Two electrons and a repulsive charge in a hard sphere of radius 1

In atomic units two electrons have H = −½∇₁² − ½∇₂² + 2/r₁ + 2/r₂ + 1/r₁₂, in the continuum ball r < 1, with ψ = 0 at its wall. Enclose E, the lowest ³S level.

Bounds are rounded outwards (lower ones, floors and orbital energies down, and upper ones and Ritz values up). Gaps and differences come from the printed numbers.

Inside the ball 1/r₁₂ ≥ 0.5, which leaves independent electrons. Their orbitals, bounded by local energies and named as in hydrogen, put floors under the first levels. The last column is an estimate from above, from the largest basis below.
level | orbitals | their energies | floor | Ritz value
1 | 1s 2s | 9.45, 25.73 | 35.68 | 36.63
2 | 2p 3p | 13.72, 34.47 | 48.69 | 49.76
3 | 1s 3s | 9.45, 51.29 | 61.24 | 62.33
4 | 3d 4d | 19.84, 45.40 | 65.74 | 66.80
Given a floor ρ under level 2, Temple's inequality is E ≥ ⟨H⟩ − variance/(ρ − ⟨H⟩) for ⟨H⟩ < ρ. Lehmann's method optimizes it, and can use any later floor that exceeds the previous level's Ritz value, as at levels 2, 3 and 4.

Let x₁, x₂ and x₁₂ be the distances in units of the radius. Trial functions are (1 − x₁)(1 − x₂) times a polynomial Q in them.
Q = x₁ − x₂ has, in the unit ball, ⟨−½∇₁²⟩ = 13, ⟨1/x₁⟩ = 3 and ⟨1/x₁₂⟩ = 49/33. In H these count 2, 4 and 1 times, for both electrons. So ⟨H⟩ ≈ 26.000 + 12.000 + 1.485, and E ≤ 39.49. With variance 395.5, Temple subtracts 395.5/9.205: E ≥ −3.5, which is weaker than level 1's floor.
Q = (x₁ − x₂) + 2(x₁² − x₂²) − (x₁x₁₂ − x₂x₁₂) has ⟨−½∇₁²⟩ = 1231139/93228, ⟨1/x₁⟩ = 82985/31076 and ⟨1/x₁₂⟩ = 11571/7769. So ⟨H⟩ ≈ 26.411 + 10.682 + 1.489, and E ≤ 38.59. With variance 272.74, Temple subtracts 272.74/10.108: E ≥ 11.5, which is weaker than level 1's floor.
Q = −6(x₁ − x₂) + 24(x₁² − x₂²) + 2(x₁x₁₂ − x₂x₁₂) − 18(x₁³ − x₂³) + 12(x₁²x₂ − x₁x₂²) − (x₁²x₁₂ − x₂²x₁₂) has ⟨−½∇₁²⟩ ≈ 12.5343, ⟨1/x₁⟩ = 630912/246619 and ⟨1/x₁₂⟩ = 355354/246619. So ⟨H⟩ ≈ 25.069 + 10.233 + 1.441, and E ≤ 36.75. With variance 22.46, Temple subtracts 22.46/11.95: E ≥ 34.86, which is weaker than level 1's floor.

All Q up to a given degree, with gaps relative to ⟨1/r₁₂⟩ ≈ 1.42:
degree | functions | level whose floor is used | Lehmann lower | Ritz upper | relative gap | seconds, given the integrals
1 | 1 | 2 | −4 | 39.5 | 31 | 0.008
2 | 3 | 2 | 18 | 38.6 | 15 | 0.009
3 | 7 | 2 | 35.6 | 36.74 | 0.80 | 0.01
4 | 13 | 3 | 36.43 | 36.664 | 0.16 | 0.02
5 | 22 | 3 | 36.617 | 36.6288 | 0.0083 | 0.01
7 | 50 | 4 | 36.62716 | 36.6272888 | 9.1e-5 | 0.01
9 | 95 | 4 | 36.62727968 | 36.627280268 | 4.1e-7 | 0.02
11 | 161 | 3 | 36.6272802388 | 36.6272802421 | 2.3e-9 | 0.04
The first of these printed bounds to beat the floor 35.68 is at degree 4.

At degree 5, keeping only some powers of x₁₂, with the best Ritz value standing for E:
powers | functions | Lehmann | Ritz | E − Lehmann | Ritz − E
0 only | 9 | 36.591 | 36.644 | 0.036 | 0.017
0, 2, 4 | 14 | 36.615 | 36.6298 | 0.012 | 0.0025
0, 1 | 15 | 36.617 | 36.6288 | 0.010 | 0.0015

The best function's kinetic energy is 25.25, and the central charge contributes 9.957 (uncertified). As the radius varies:
radius | lower | upper
0.6 | 88.8636 | 88.8637
0.8 | 53.6421 | 53.6422
1 | 36.6272 | 36.6273
1.2 | 27.0020 | 27.0021